Cutting a C₁₃H₁₃ non-Kekulé triradical with one hexagon into fragments: lower bounds in the Hubbard model

The molecule is C₁₃H₁₃, with the SMILES [CH2]C(=C)C1=C([CH2])C(=C)C([CH2])=CC1=C. Its 13 carbons, numbered in that order, have one π orbital each, and the 13 bonds are 1–2–3, 4–5–6, 7–8, 9–10, 11–12–13, 2–4, 4–12, 5–7, 7–9 and 9–11. The Hamiltonian is H = −t Σ hᵢⱼ + U Σ nᵢ↑nᵢ↓, where hᵢⱼ = Σσ (c†ᵢσ cⱼσ + h.c.) hops along a bond. Here t = 1 and U = 12, so energies are in units of t.

We bound E₀, the lowest energy of this finite lattice model with 13 π electrons, using interacting pieces of at most six atoms.

Bounds are rounded outwards (lower ones down, upper ones up). Gaps and percentages come from the printed numbers.

From above, the best determinant found, with Sᶻ = 3/2, gives −2.144 and a matrix-product state of bond dimension 200 gives E₀ ≤ −2.769, with a hopping energy of −5.40. For a lower bound, put xᵢ = nᵢ − 1 and qᵢ = xᵢ²/2. Since Σxᵢ = 0, the on-site terms equal 12Σqᵢ. If H is cut into pieces, E₀ is at least the sum of their lowest eigenvalues, each taken over all electron numbers N and spins S (Anderson's bound).

Start with the bonds. Each term is shared equally among those of the 13 pieces that contain it. Like pieces share a row.

piece | how many | N, S | energy ≥
−h₁₂ + 12q₁ + 4q₂ | 6 | 2, 0 | −0.4722
−h₂₄ + 4(q₂ + q₄) | 5 | 2, 0 | −0.8285
−h₉,₁₁ + 4q₉ + 6q₁₁ | 2 | 2, 0 | −0.7016

So E₀ ≥ −6×0.4722 − 5×0.8285 − 2×0.7016 = −8.3789. The pieces' ground states disagree: ⟨q₂⟩ is 0.026 in {1, 2} but 0.073 in {2, 4} (the symmetry-averaged trial state has 0.025). Moving a little of a term to the piece where it contributes the higher energy raises the sum.

The next table tunes the shares, then adds a free-electron piece that spans the whole graph (its minimum is −Σ|one-electron levels|), and then lets overlapping pieces trade terms Sᵢ·Sⱼ, xᵢxⱼ and longer hops that cancel in the sum. A piece that lies inside a larger one is dropped. A linking piece is a bond that those rings miss, with its neighbours if that makes at most six.

pieces | how many | atoms in each | equal | tuned | free piece | trades | gap/hopping energy | seconds
bonds | 13 | 2 | −8.379 | −7.873 | −7.871 | −7.871 | 94% | 1.3
stars (an atom and its neighbours) | 7 | 3–4 | −4.190 | −3.131 | −3.131 | −3.084 | 5.8% | 4.0
connected triples | 19 | 3 | −5.046 | −4.295 | −4.295 | −4.197 | 26% | 10
hexagons with linking pieces | 6 | 4–6 | −4.025 | −3.078 | −3.078 | −2.995 | 4.2% | 23
connected sets of four | 30 | 4 | −4.950 | −3.125 | −3.125 | −3.045 | 5.1% | 43
bonds with all their neighbours | 7 | 5–6 | −4.008 | −2.944 | −2.944 | −2.899 | 2.4% | 52

For the bonds with all their neighbours, the three steps remove 86%, 0% and 4% of the equal shares' gap.

Here is a whole certificate on the bonds with all their neighbours, with the shares from the column “tuned” rounded. A piece's slack is its mean in the trial state less its bound.

piece | copies | N, S | energy ≥ | slack
−(h₁₂ + h₂₃) − 0.75h₂₄ − 0.14(h₄₅ + h₄,₁₂) + 12(q₁ + q₃) + 11.91q₂ + 4.07q₄ + 0.01q₅ − 0.01q₁₂ | 1 | 5, 1/2 or 7, 1/2 | −0.677 | 0.030
−0.13(h₂₄ + h₄,₁₂) − 0.44h₄₅ − 0.5h₅₆ − 0.24h₅₇ + 0.08(q₂ + q₁₂) + 3.88q₄ + 5.84q₅ + 6.07q₆ − 0.03q₇ | 1 | 6, 0 | −0.324 | 0.032
−0.12h₂₄ − 0.13h₄₅ − 0.44h₄,₁₂ − 0.28h₁₁,₁₂ − 0.48h₁₂,₁₃ + 0.01q₂ + 3.82q₄ + 0.07q₅ + 0.18q₁₁ + 5.9(q₁₂ + q₁₃) | 1 | 6, 0 | −0.326 | 0.033
−0.29h₄₅ − 0.5(h₅₆ + h₇₈) − 0.52h₅₇ − 0.24h₇₉ + 0.08q₄ + 6.11q₅ + 5.93q₆ + 5.97q₇ + 6q₈ − 0.03q₉ | 1 | 6, 0 | −0.473 | 0.019
−0.29h₄,₁₂ − 0.2h₉,₁₁ − 0.52(h₁₁,₁₂ + h₁₂,₁₃) + 0.15q₄ − 0.05q₉ + 5.85q₁₁ + 6.08q₁₂ + 6.1q₁₃ | 1 | 5, 1/2 | −0.352 | 0.025
−0.24h₅₇ − 0.5(h₇₈ + h₇₉) − 0.48h₉,₁₀ − 0.29h₉,₁₁ − 0.03q₅ + 5.96q₇ + 6q₈ + 6.06q₉ + 5.83q₁₀ + 0.14q₁₁ | 1 | 6, 0 | −0.457 | 0.016
−0.26h₇₉ − 0.52h₉,₁₀ − 0.51h₉,₁₁ − 0.2h₁₁,₁₂ + 0.1q₇ + 6.02q₉ + 6.17q₁₀ + 5.83q₁₁ − 0.05q₁₂ | 1 | 5, 1/2 | −0.339 | 0.024

So E₀ ≥ −0.677 − 0.324 − 0.326 − 0.473 − 0.352 − 0.457 − 0.339 = −2.948. The slacks add up to 0.179, which is this certificate's gap, and 18% of that lies in the piece on {2, 4, 5, 11, 12, 13}. The best entry in the table of all the cuts gives −2.899 ≤ E₀ ≤ −2.769.